Gap of a frustration-free condensate with 3 modes

N bosons with annihilators a, b, c have the Hamiltonian H/N, where H = 2B₁†B₁ + B₂†B₂ + B₃†B₃ + B₄†B₄ + 2B₅†B₅ + B₆†B₆ and
B₁ = a² − ac
B₂ = a² − c²
B₃ = ab − b²
B₄ = ac − b²
B₅ = ac − bc
B₆ = b² − bc
Bound the least nonzero level Δ as N → ∞.

All bounds are rounded outwards (lower ones down, upper ones up). The percentage width comes from the printed bounds.

H is a sum of positive terms hᵢⱼ, one for each pair of particles. On monomials in the creation operators it acts by differentiation, and is an integer matrix. Two particles: H = [[6,0,−2,0,0,−2], [0,1,0,−2,0,0], [−4,0,5,−2,−2,0], [0,−1,−1,6,−1,0], [0,0,−2,−2,3,0], [−2,0,0,0,0,2]] on a²,ab,ac,b²,bc,c². So a pair term has norm at most 9.127.

Upper bounds. A condensate φ on which every B vanishes has zero energy. Move one boson to an eigenvector of the weighted sum of ∇B∇Bᵀ/|φ|². That state is an eigenstate of H/N up to an error of order 1/√N, so each nonzero eigenvalue x is at least Δ. For example, by amplitudes a:b:c,
1:1:1 has [[10,−5,−5], [−5,8,−3], [−5,−3,8]]/3, x(3x − 11)(x − 5) = 0, so Δ ≤ 11/3.

Lower bounds. H² sums products of pair terms that coincide (≥ 0), share one particle (T) or are disjoint (R ≥ 0). If T + tR ≥ κH for n particles and some fixed t, averaging over the n-subsets of N particles gives T + tR(n − 3)/(N − 3) ≥ κH(N − 2)/(n − 2). For large N the left side is at most H², so Δ ≥ κ/(n − 2). For n = 3, κ is the least generalized eigenvalue away from the zero mode. On the class of connected states on which H acts:
a³,a²b,a²c,ab²,abc,ac²,b³,b²c,bc²,c³: H = [[18,0,−4,0,0,−2,0,0,0,0], [0,8,0,−2,−2,0,0,0,−2,0], [−12,0,16,−2,−2,−4,0,0,0,−6], [0,−2,−2,8,−1,0,−6,0,0,0], [0,−4,−4,−2,9,0,−6,−6,0,0], [−6,0,−4,0,0,12,0,−2,−4,0], [0,0,0,−2,−1,0,18,−2,0,0], [0,0,0,0,−3,−2,−6,12,−2,0], [0,−2,0,0,0,−4,0,−2,8,0], [0,0,−2,0,0,0,0,0,0,6]], T = [[240,0,−84,4,4,−28,0,4,8,24], [0,26,8,−14,−12,8,12,8,−16,0], [−252,8,218,−26,−34,−52,24,16,8,−84], [12,−14,−26,38,2,8,−108,14,4,12], [24,−24,−68,4,66,24,−60,−72,8,24], [−84,8,−52,8,12,106,12,−22,−48,0], [0,4,8,−36,−10,4,228,−40,4,0], [12,8,16,14,−36,−22,−120,110,−18,0], [24,−16,8,4,4,−48,12,−18,50,0], [24,0,−28,4,4,0,0,0,0,24]], κ = −0.4234
That proves nothing.

Lower bounds on Δ as n grows. Knabe's version uses only the n-particle gap ε and the pair term's norm, and the other columns are κ/(n − 2):
n | largest matrix | gap ε of H ≥ | Knabe (ε − 9.127)/(n − 2) | t = 0 | t = 1 | t = 100 | seconds
3 | 10 | 4.362 | none | fails (≈ −0.42) | fails (≈ −0.42) | fails (≈ −0.42) | 0.01
4 | 15 | 8.203 | none | 0.537 | 1.23 | 3.586 | 0.02
5 | 21 | 12 | 0.957 | 1.06 | 1.92 | 3.629 | 0.02
7 | 36 | 19.47 | 2.0686 | 1.62 | 2.56 | 3.648 | 0.03
10 | 66 | 30.55 | 2.67 | 2.03 | 2.95 | 3.656 | 0.04
15 | 136 | 48.93 | 3.06 | 2.37 | 3.22 | 3.6605 | 0.08
25 | 351 | 85.64 | 3.32 | 2.66 | 3.41 | 3.6632 | 0.6

So 3.6632 ≤ Δ ≤ 11/3, a width of 0.095% of the upper bound. A worst state (uncertified) at n = 25, t = 100 has mean composition 32:34:34%, against 33:33:33% (100% in all before rounding) for the best condensate above.